Building a superpotential for a soft-core van der Waals well, one function at a time

In the continuum in three dimensions, H = −∇² + V(r) (ħ = 1, mass ½), with V(r) = −200/(1 + r⁶). Bound the lowest level E with ℓ = 0 and with ℓ = 1 by factorizing H. Errors are relative to the binding energy.

Bounds are rounded outwards (lower ones down, upper ones up). Errors come from the printed numbers, unless stated otherwise.

For ℓ = 0 and any φ(r), let A = d/dr − 1/r + φ. On reduced radial functions H = A†A + L, where L = V + φ′ + 2φ/r − φ², so E ≥ inf L (Barta), as A†A ≥ 0. If the solution of Au = 0 has a finite norm and energy, it gives the upper bound ⟨L⟩. Maximizing inf L is a convex problem. Of 27 candidate terms, each step adds the one that does best and can be rounded and proved in interval arithmetic, with near ties going to the shorter formula. A few of the others, picked by rank, are compared with it, using unrounded and uncertified optima. The tables give each step's bounds, L at a few radii, and the time to round and prove the lower bound. Errors are measured from the middle of the node count's interval.

1. Alone, r/√(1 + r²) leaves an error of 2.7%. Using r/(1 + r²) instead would make it 1.2 times as large, and using r e^(−r²) instead would make it 1.3 times as large. With φ = 6r/√(1 + r²), L = 18/√(1 + r²) − 36r²/(1 + r²) − 6r²/(1 + r²)^(3/2) − 200/(1 + r⁶) ≥ −189.2, tightest at r ≈ 0.49. Here u = r exp(−6√(1 + r²)).
2. Adding r e^(−4r²) removes 52% of the error. That gain would be 93% as large with r/√(0.25 + r²), under 1% with 1/√r and under 1% with a constant. With φ = 9r/√(1 + r²) − 4.5r e^(−4r²), L = 27/√(1 + r²) − 81r²/(1 + r²) − 9r²/(1 + r²)^(3/2) − 200/(1 + r⁶) − 13.5e^(−4r²) + 36r²e^(−4r²) + 81r²e^(−4r²)/√(1 + r²) − 20.25r²e^(−8r²) ≥ −186.6, tightest at r ≈ 0 and 0.55. Here u = r exp(−9√(1 + r²) − 0.5625e^(−4r²)).
3. Adding r/(0.25 + r²) removes 41% of the error. That gain would be 99% as large with r e^(−5r), 69% with 1/(1 + r) and 45% with 1/r. The term r/√(1 + r²) drops out. With φ = −26r e^(−4r²) + 8.04r/(0.25 + r²), L = 24.12/(0.25 + r²) − 80.7216r²/(0.25 + r²)² − 200/(1 + r⁶) − 78e^(−4r²) + 208r²e^(−4r²) + 418.08r²e^(−4r²)/(0.25 + r²) − 676r²e^(−8r²) ≥ −185.6, tightest at r ≈ 0.27 and 0.59.

A validated node count gives −184.188 < E < −184.187.
step | lower | error | upper | error | L(0.07) | L(0.25) | L(0.41) | L(0.59) | L(0.9) | time
1 | −189.2 | 2.7% | −178.6 | 3.0% | −182.2 | −184.9 | −188.4 | −187.0 | −135.3 | 10 ms
2 | −186.6 | 1.3% | −183.27 | 0.50% | −186.3 | −184.7 | −185.2 | −186.2 | −147.3 | 30 ms
3 | −185.6 | 0.77% | −183.44 | 0.41% | −182.3 | −185.6 | −184.8 | −185.6 | −150.8 | 30 ms

Refitting without one term multiplies the final unrounded error by 6.5 (r e^(−4r²)) and 8.7 (r/(0.25 + r²)).

For ℓ = 1, L = V + φ′ + 4φ/r − φ².

1. Alone, r/(4 + r²) leaves an error of 3.5%. Using r e^(−0.25r²) instead would make it about the same, and using r/√(4 + r²) instead would make it about the same. With φ = 32r/(4 + r²), L = 160/(4 + r²) − 1088r²/(4 + r²)² − 200/(1 + r⁶) ≥ −175.3, tightest at r ≈ 0.57. Here u = r² (4 + r²)⁻¹⁶.
2. Adding r/(1 + r²) removes 56% of the error. That gain would be 82% as large with r e^(−r²). With φ = 75r/(4 + r²) − 13r/(1 + r²), L = −65/(1 + r²) + 375/(4 + r²) − 143r²/(1 + r²)² + 1950r²/((1 + r²)(4 + r²)) − 5775r²/(4 + r²)² − 200/(1 + r⁶) ≥ −172, tightest at r ≈ 0.55. Here u = r² (1 + r²)^(13/2) (4 + r²)^(−75/2).
3. Adding r e^(−0.25r²) removes 19% of the error. That gain would be 94% as large with r/√(1 + r²). With φ = 63r/(4 + r²) − 16r/(1 + r²) + 6r e^(−0.25r²), L = −80/(1 + r²) + 315/(4 + r²) − 224r²/(1 + r²)² + 2016r²/((1 + r²)(4 + r²)) − 4095r²/(4 + r²)² − 200/(1 + r⁶) + 30e^(−0.25r²) − 3r²e^(−0.25r²) + 192r²e^(−0.25r²)/(1 + r²) − 756r²e^(−0.25r²)/(4 + r²) − 36r²e^(−0.5r²) ≥ −171.5, tightest at r ≈ 0 and 0.60.

A validated node count gives −169.404 < E < −169.403.
step | lower | error | upper | error | L(0.2) | L(0.36) | L(0.51) | L(0.67) | L(0.9) | time
1 | −175.3 | 3.5% | −166.7 | 1.6% | −163.0 | −169.1 | −174.6 | −172.1 | −135.4 | 10 ms
2 | −172 | 1.5% | −168.69 | 0.42% | −170.5 | −170.5 | −171.8 | −169.7 | −144.7 | 30 ms
3 | −171.5 | 1.2% | −169.16 | 0.14% | −170.0 | −169.3 | −170.7 | −170.5 | −151.2 | 40 ms

These factorizations alone put the excitation energy between 11.9 and 16.5.